A moment hierarchy for spins 1 on a fullerene cage of 12 pentagons and 8 hexagons

All 36 sites have spin s = 1. H = Σ J Sᵢ·Sⱼ over 54 bonds:
J = 1 on the path 1–2–…–36, 1–9, 1–12, 2–6, 3–14, 4–16, 5–29, 7–30, 8–33, 10–34, 11–22, 13–21, 15–20, 17–28, 18–26, 19–24, 23–35, 25–36, 27–31, 32–36
It has 1.5×10¹⁷ states and 8 site symmetries. Enclose its ground-state energy E₀.

Bounds are rounded outwards (lower ones down, upper ones up). Gaps and percentages come from the printed bounds.

Luttinger–Tisza. As a matrix, J + diag(μ) ⪰ 0 for μ = 2.86 on {1,2,16,17,22,23,31,32}, 2.41 on {3,4,11,12,27,28,35,36}, 2.4 on {5,6,9,10,13,14,15,18,21,24,25,26,29,30,33,34} and 2.81 on {7,8,19,20}. Then H + ½Σ μSᵢ² is a sum of squares, and E₀ ≥ −½Σ μ s(s+1) = −½(8×2.86×2 + 8×2.41×2 + 16×2.4×2 + 4×2.81×2) ≥ −91.800. With s² instead, unentangled states have ⟨H⟩ ≥ −45.900.

Or split H into solvable pieces and their symmetry images, and add up the minima. S(A) sums the spins on the sites A:
  0.5 S₁·S(2,9,12) ≥ −0.5×1×(3 + 1) = −2 [8 images]
  0.5 S₃·S(2,4,14) ≥ −0.5×1×(3 + 1) = −2 [8 images]
  0.5 S₅·S(4,6,29) ≥ −0.5×1×(3 + 1) = −2 [8 images]
  0.5 S₆·S(2,5,7) ≥ −0.5×1×(3 + 1) = −2 [8 images]
  0.5 S₇·S(6,8,30) ≥ −0.5×1×(3 + 1) = −2; likewise S₈·S(7,9,33), S₁₉·S(18,20,24) and S₂₀·S(15,19,21)
Pairs in several pieces get their full J: 2×0.5 = 1 on 1–2, 1–9, 1–12, 3–4, 3–14, 5–6, 5–29, 6–7, 7–8 (and pairs equivalent by symmetry). So E₀ ≥ −8×2 − 8×2 − 8×2 − 8×2 − 4×2 = −72. Luttinger–Tisza's optimum would make 0.5 S₁·S(2,9,12) ≈ −2.86, below its minimum.

Singlets on 1–12, 2–6, 3–14, 4–16, 5–29, 7–30, 8–9, 10–34, 11–22, 13–21, 15–20, 17–28, 18–26, 19–24, 23–35, 25–36, 27–31, 32–33 give E₀ ≤ −18×2 = −36.

Matrix-product states of spin 0 keeping 10, 30, 100 and 300 multiplets (120 s) certify E₀ ≤ −54.479, −57.164, −58.471 and −58.915. From below, minimize ⟨H⟩ over moments that obey ⟨O†O⟩ ≥ 0 for O in a growing span of operators, and two commutator conditions that any ground state meets. Quadratics are Sᵢ·Sⱼ, Sᵢ×Sⱼ and the symmetric traceless tensors SᵢᵃSⱼᵇ (also with i = j). Gaps are relative to the best trial energy, −58.915:
  the identity and the 36 spins, which is Luttinger–Tisza with the best μ (90 moments, <0.1 s): E₀ ≥ −91.770, gap 56%
  + quadratics on the 54 bonds (978 moments, 0.6 s): E₀ ≥ −63.252, gap 7.4%
  + ⟨[H, Sᵢ·Sⱼ×Sₖ]⟩ = 0 on connected sites, where it needs no new moments (978 moments, 0.4 s): no equation qualifies yet, so no gain
  + ⟨[O†, [H, O]]⟩ ≥ 0 on bonds (992 moments, 0.8 s): no gain at this precision
So −1.7570 ≤ E₀/36 ≤ −1.6365. Entanglement gains at least −45.9 + 58.915 = 13.015, and the enclosure's width, 4.337, is 33% of that.

The quadratics gain 28.518 in reaching −63.252. That bound falls to −68.812 (19% of the gain lost) without Sᵢ·Sⱼ, falls to −87.076 (84% of the gain lost) without Sᵢ×Sⱼ and barely changes without the tensors.

Uncertified mean ⟨Sᵢ·Sⱼ⟩ in the last relaxation (trial state in brackets), for 68 of the 630 pairs:
  distance 1: −1.263 (−1.176) on 4 pairs like 1–2, −1.208 (−1.167) on 8 pairs like 1–9, −1.205 (−1.187) on 8 pairs like 1–12, −1.006 (−0.790) on 4 pairs like 3–4, −1.226 (−1.187) on 8 pairs like 3–14, −0.996 (−0.787) on 8 pairs like 5–6, −1.233 (−1.199) on 4 pairs like 5–29
  distance 2: 0.821 (0.771) on 8 pairs like 1–3
  distance 3: −0.282 (−0.246) on 8 pairs like 1–4
  distance 4: 0.317 (0.282) on 8 pairs like 1–15
The pieces' gap of 22% arises as the trial state's unrounded correlations give 0.5 S₁·S(2,9,12) ≈ −1.77 against −2, 0.5 S₃·S(2,4,14) ≈ −1.58 against −2, 0.5 S₅·S(4,6,29) ≈ −1.59 against −2, 0.5 S₆·S(2,5,7) ≈ −1.56 against −2 and 0.5 S₇·S(6,8,30) ≈ −1.75 against −2.

With ⟨H⟩ at most the trial energy, quadratics and commutators certify that in any ground state ⟨Sᵢ·Sⱼ⟩, averaged over the 8 pairs like 5–6, is in [−1.711, 0.123], which leaves its sign open. Likewise S(S+1) ≤ 171.2, so the total spin is at most 12.